The dipole moment μ_z of HON from density matrices under an energy cap

HON lies in the yz plane, with z pointing from O to N and H on the +y side. It has O–H = 1.01 Å, O–N = 1.25 Å and ∠HON = 113°. Ĥ is the Coulomb Hamiltonian of 10 electrons (6 more are frozen) in 8 orbitals: 4a′² 5a′² 1a″² 6a′² 7a′² of Hartree–Fock (RHF) in cc-pVDZ, and the 3 virtual combinations closest to the STO-3G space. Its rounded integrals define a finite-basis problem, not the continuum one. Energies are in mEh, with totals counted from E(RHF) = −129.744 Eh. The Fock levels are 4a′ −987 (48% on O), 5a′ −736 (64% on O), 1a″ −622 (83% on O), 6a′ −616 (67% on N), 7a′ −372 (81% on N), 2a″ 182 (83% on N), 8a′ 446 (61% on H) and 9a′ 687 (56% on N). Percentages are uncertified weights of orbitals on atoms and, below, of vectors in excitations i → a of the RHF determinant (only the largest are listed).

ψ is the lowest of 616 ¹A′ states (in Cs), and A is the dipole moment μ_z, Σqz over all charges q, about the centre of nuclear charge (in D). Operators are projected on these states. Enclose ⟨A⟩ in ψ by semidefinite programs over the 616 elements of the one- and two-electron density matrices, given the electron number N, the spin S and an upper bound U on the energy. Bounds are rounded outwards. Widths are taken from the printed bounds; other table entries, intermediate steps and diagnostics use unrounded values.

The one-electron matrix of A has the rounded eigenvalues −5.38, −3.54, −3.46, −1.24, 2.47, 2.48, 3.44, 4.56, and the frozen electrons add 0.19. Filling the unrounded ones from either end with 5 pairs gives A₋ = −22.2 ≤ A ≤ A₊ = 23.6. Shell by shell, RHF gives 0.188 (frozen electrons) + 2×0.857 (4a′) + 2×1.141 (5a′) + 2×1.561 (1a″) − 2×2.257 (6a′) − 2×2.244 (7a′) ≈ −1.70. Every state has ⟨O†O⟩ ≥ 0 for O ~ aa (D), a†a† (Q) and a†a (G), and ⟨O†O + OO†⟩ ≥ 0 for aaa (T1). For O ~ a†a that keep its spin and spatial symmetry, the eigenstate ψ also obeys 16 Brillouin equations ⟨[Ĥ, O]⟩ = 0 (B) and, being the lowest, stability, ⟨[O†, [Ĥ, O]]⟩ ≥ 0 (St). So ⟨A⟩ lies between the extremes of A over all density matrices that pass these tests and have ⟨Ĥ⟩ ≤ U; no gap is needed. With U = −84.62, from full CI, verified dual solutions give these intervals, whose widths are in units of 0.196, the distance from RHF's −1.697 to the uncertified true −1.893:
conditions | largest block | seconds | energy ≥ | ⟨A⟩ | width
D and occupations ≤ 2 | 24 | 1.1 | −6683 | [−20.8, 19.4] | 210
DQ | 24 | 1.3 | −844 | [−8.5, 7.4] | 81
DQG | 40 | 3.5 | −100 | [−3.2, −0.5] | 14
DQG + B | 40 | 2.8 | −100 | [−2.5, −1.3] | 6.1
DQG + T1 | 94 | 12 | −93.4 | [−2.9, −0.8] | 11
DQG + T1 + B | 94 | 11 | −93.4 | [−2.28, −1.47] | 4.1

B removes 56% of the DQG width. It cannot raise the energy bound, since the relaxed set is closed under orbital rotations. T1 takes the distance from that bound to U from 15.38 to 8.78, for which a square-root law predicts a width of 2.7×√(8.78/15.38) ≈ 2.0; it is 2.1. Keeping occupations between 0 and 2, DQG + B gives [−2.5, −1.2] without D, [−3.4, −0.4] without Q and [−6.5, 5.0] without G.

On states of this N and S, with the squares O†O sorted by O's spin, the DQG certificates read, with rounded multipliers, A + 3.2 ⪰ 0.0428(U − Ĥ) + squares, whose mean in ψ includes 67% from singlet G, 15% from triplet G and 8.5% from singlet Q; and −0.5 − A ⪰ 0.0430(U − Ĥ) + squares, whose mean in ψ includes 67% from singlet G, 13% from singlet Q and 10% from triplet G. DQG's extreme one-electron density matrices (uncertified) differ most in:
element | of A | at the minimum | in ψ | at the maximum
1a″–2a″ | 2.13 | −0.227 | −0.102 | −0.002
7a′–8a′ | 1.06 | −0.010 | 0.064 | 0.181
6a′–9a′ | 2.16 | −0.013 | 0.037 | 0.093
6a′–8a′ | 0.92 | −0.006 | 0.017 | 0.068
The minimum has |⟨[Ĥ, O]⟩| = 220 for the rotation of 1a″ into 2a″, and a violated doublet T1 condition, led by a(5a′) a(1a″) a(8a′). The maximum has |⟨[Ĥ, O]⟩| = 200 for the rotation of 6a′ into 9a′, and a violated doublet T1 condition, led by a(7a′) a(7a′) a(8a′).

Looser caps give these intervals, beside the extremes over genuine states under the same cap:
cap U | all ¹A′ states (uncertified) | DQG | DQG + B | DQG + B + St
none | – | [−22.2, A₊] | [−21.6, 22.8] | [−10.1, 9.2]
0 (RHF) | [−5.0, 1.2] | [−5.2, 1.5] | [−3.5, −0.2] | [−3.5, −0.2]
−79.1 (CISD) | [−2.7, −1.1] | [−3.4, −0.3] | [−2.6, −1.2] | [−2.6, −1.2]
−84.62 (full CI) | [−1.923, −1.862] | [−3.2, −0.5] | [−2.5, −1.3] | [−2.5, −1.3]

Under the RHF cap, DQG + B gives a narrower interval than perfect knowledge of which density matrices belong to states would. With no cap, B and St leave 42% of DQG's interval, and B alone 97%. Every interval contains the RHF value, −1.697, so the direction of the correlation shift is not decided. ⟨A⟩ is negative, as DQG is the first to prove.